A sum of squares for two coupled anharmonic coordinates

(a) A particle in two dimensions has H = −∇² + V with V = x⁴ + 2y⁴ + xy² − x²/2 (ħ²/2m = 1). E₀ is its lowest energy. Enclose E₀ between a sum of squares and a Gaussian.
(b) As in (a), with V = x⁴ + 4y⁴ + xy² − x²/2.
(c) As in (a), with V = x⁴ + 9y⁴ + xy² − x²/2.

Bounds are rounded outwards (lower ones down, upper ones up). Gaps and percentages come from the rounded numbers as printed.

(a) For any real vector field W, H = ΣAᵢ†Aᵢ + U with Aᵢ = ∂ᵢ + Wᵢ and U = V + div W − |W|². So E₀ ≥ min U.

W = (x, y) has div W = 2 and |W|² = x² + y², so
  U = x⁴ + 2y⁴ + xy² − 3x²/2 − y² + 2
    = (x² − y²/8 − 7/8)² + (127/64)(y² + 16x/127 − 47/127)² + (1/4)(xy + y)² + (111/508)(x + 47/111)² + 205/222
and E₀ ≥ 205/222 > 0.92.

W = (2x/3 + 1/3, 4y/3) has div W = 2 and |W|² = 4x²/9 + 16y²/9 + 4x/9 + 1/9, so
  U = x⁴ + 2y⁴ + xy² − 17x²/18 − 16y²/9 − 4x/9 + 17/9
    = (x² − 43/72)² + 2(y² + x/4 − 4/9)² + x²/8 + 655/576
and E₀ ≥ 655/576 > 1.13.

W = (y²/2 + x, y) has div W = 2 and |W|² = y⁴/4 + xy² + x² + y², so
  U = x⁴ + 7y⁴/4 − 3x²/2 − y² + 2
    = (x² − 3/4)² + (7/4)(y² − 2/7)² + 145/112
and E₀ ≥ 145/112 > 1.29.

Upper bound. Let ψ² be Gaussian with variances (α, β) and mean (x₀, 0), so that its kinetic energy is 1/(4α) + 1/(4β). Here ⟨V⟩ = x₀⁴ + 6x₀²α + 3α² + 6β² + x₀β − x₀²/2 − α/2. With α = 2/5, β = 3/10 and x₀ = −1/10, E₀ ≤ (5/8 + 5/6) + (5041/10000 + 27/50 − 3/100 − 41/200) = 68023/30000 < 2.27.

So 1.29 ≤ E₀ ≤ 2.27, a gap of 43% of the zero-point energy (2.28). Numerically (uncertified) E₀ ≈ 2.187. On the same scale the lower bounds 0.92, 1.13 and 1.29 miss it by 56%, 46% and 39%, and the upper by 3.6%.

(b) W = (x, y) has div W = 2 and |W|² = x² + y², so
  U = x⁴ + 4y⁴ + xy² − 3x²/2 − y² + 2
    = (x² − 7/8)² + 4(y² + x/8 − 1/8)² + (3/16)(x + 1/3)² + 221/192
and E₀ ≥ 221/192 > 1.15.

W = (x/2, 3y/2) has div W = 2 and |W|² = x²/4 + 9y²/4, so
  U = x⁴ + 4y⁴ + xy² − 3x²/4 − 9y²/4 + 2
    = (x² − 5/8)² + 4(y² + x/8 − 9/32)² + (7/16)(x + 9/28)² + 559/448
and E₀ ≥ 559/448 > 1.24.

W = (x + 1/6, 5y/3) has div W = 8/3 and |W|² = x² + 25y²/9 + x/3 + 1/36, so
  U = x⁴ + 4y⁴ + xy² − 3x²/2 − 25y²/9 − x/3 + 95/36
    = (x² − 5/6)² + 4(y² + x/8 − 25/72)² + (5/48)(x + 1/15)² + 592/405
and E₀ ≥ 592/405 > 1.46.

W = (y²/2 + x, 3y/2) has div W = 5/2 and |W|² = y⁴/4 + xy² + x² + 9y²/4, so
  U = x⁴ + 15y⁴/4 − 3x²/2 − 9y²/4 + 5/2
    = (x² − 3/4)² + (15/4)(y² − 3/10)² + 8/5
and E₀ ≥ 8/5 = 1.6.

Upper bound. Here ⟨V⟩ = x₀⁴ + 6x₀²α + 3α² + 12β² + x₀β − x₀²/2 − α/2. With α = 2/5, β = 1/5 and x₀ = 0, E₀ ≤ (5/8 + 5/4) + (12/25 + 12/25 − 1/5) = 527/200 < 2.64.

So 1.60 ≤ E₀ ≤ 2.64, a gap of 40% of the zero-point energy (2.62). Numerically (uncertified) E₀ ≈ 2.542. On the same scale the lower bounds 1.15, 1.24, 1.46 and 1.60 miss it by 53%, 50%, 41% and 36%, and the upper by 3.7%.

(c) W = (x, y) has div W = 2 and |W|² = x² + y², so
  U = x⁴ + 9y⁴ + xy² − 3x²/2 − y² + 2
    = (x² − y²/2 − 3/4)² + (35/4)(y² − 11/70)² + (xy + y/2)² + 3y²/4 + 171/140
and E₀ ≥ 171/140 > 1.22.

W = (x, 2y) has div W = 3 and |W|² = x² + 4y², so
  U = x⁴ + 9y⁴ + xy² − 3x²/2 − 4y² + 3
    = (x² − y²/8 − 7/8)² + (575/64)(y² + 16x/575 − 143/575)² + (1/4)(xy + y)² + (559/2300)(x + 11/43)² + 143/86
and E₀ ≥ 143/86 > 1.66.

W = (3x/5 + 1/5, 11y/5) has div W = 14/5 and |W|² = 9x²/25 + 121y²/25 + 6x/25 + 1/25, so
  U = x⁴ + 9y⁴ + xy² − 43x²/50 − 121y²/25 − 6x/25 + 69/25
    = (x² − 12/25)² + 9(y² + x/18 − 121/450)² + (13/180)(x + 1/5)² + 469/250
and E₀ ≥ 469/250 > 1.87.

Upper bound. Here ⟨V⟩ = x₀⁴ + 6x₀²α + 3α² + 27β² + x₀β − x₀²/2 − α/2. With α = 1/3, β = 1/6 and x₀ = 0, E₀ ≤ (3/4 + 3/2) + (1/3 + 3/4 − 1/6) = 19/6 < 3.17.

So 1.87 ≤ E₀ ≤ 3.17, a gap of 41% of the zero-point energy (3.14). Numerically (uncertified) E₀ ≈ 3.069. On the same scale the lower bounds 1.22, 1.66 and 1.87 miss it by 59%, 45% and 38%, and the upper by 3.2%.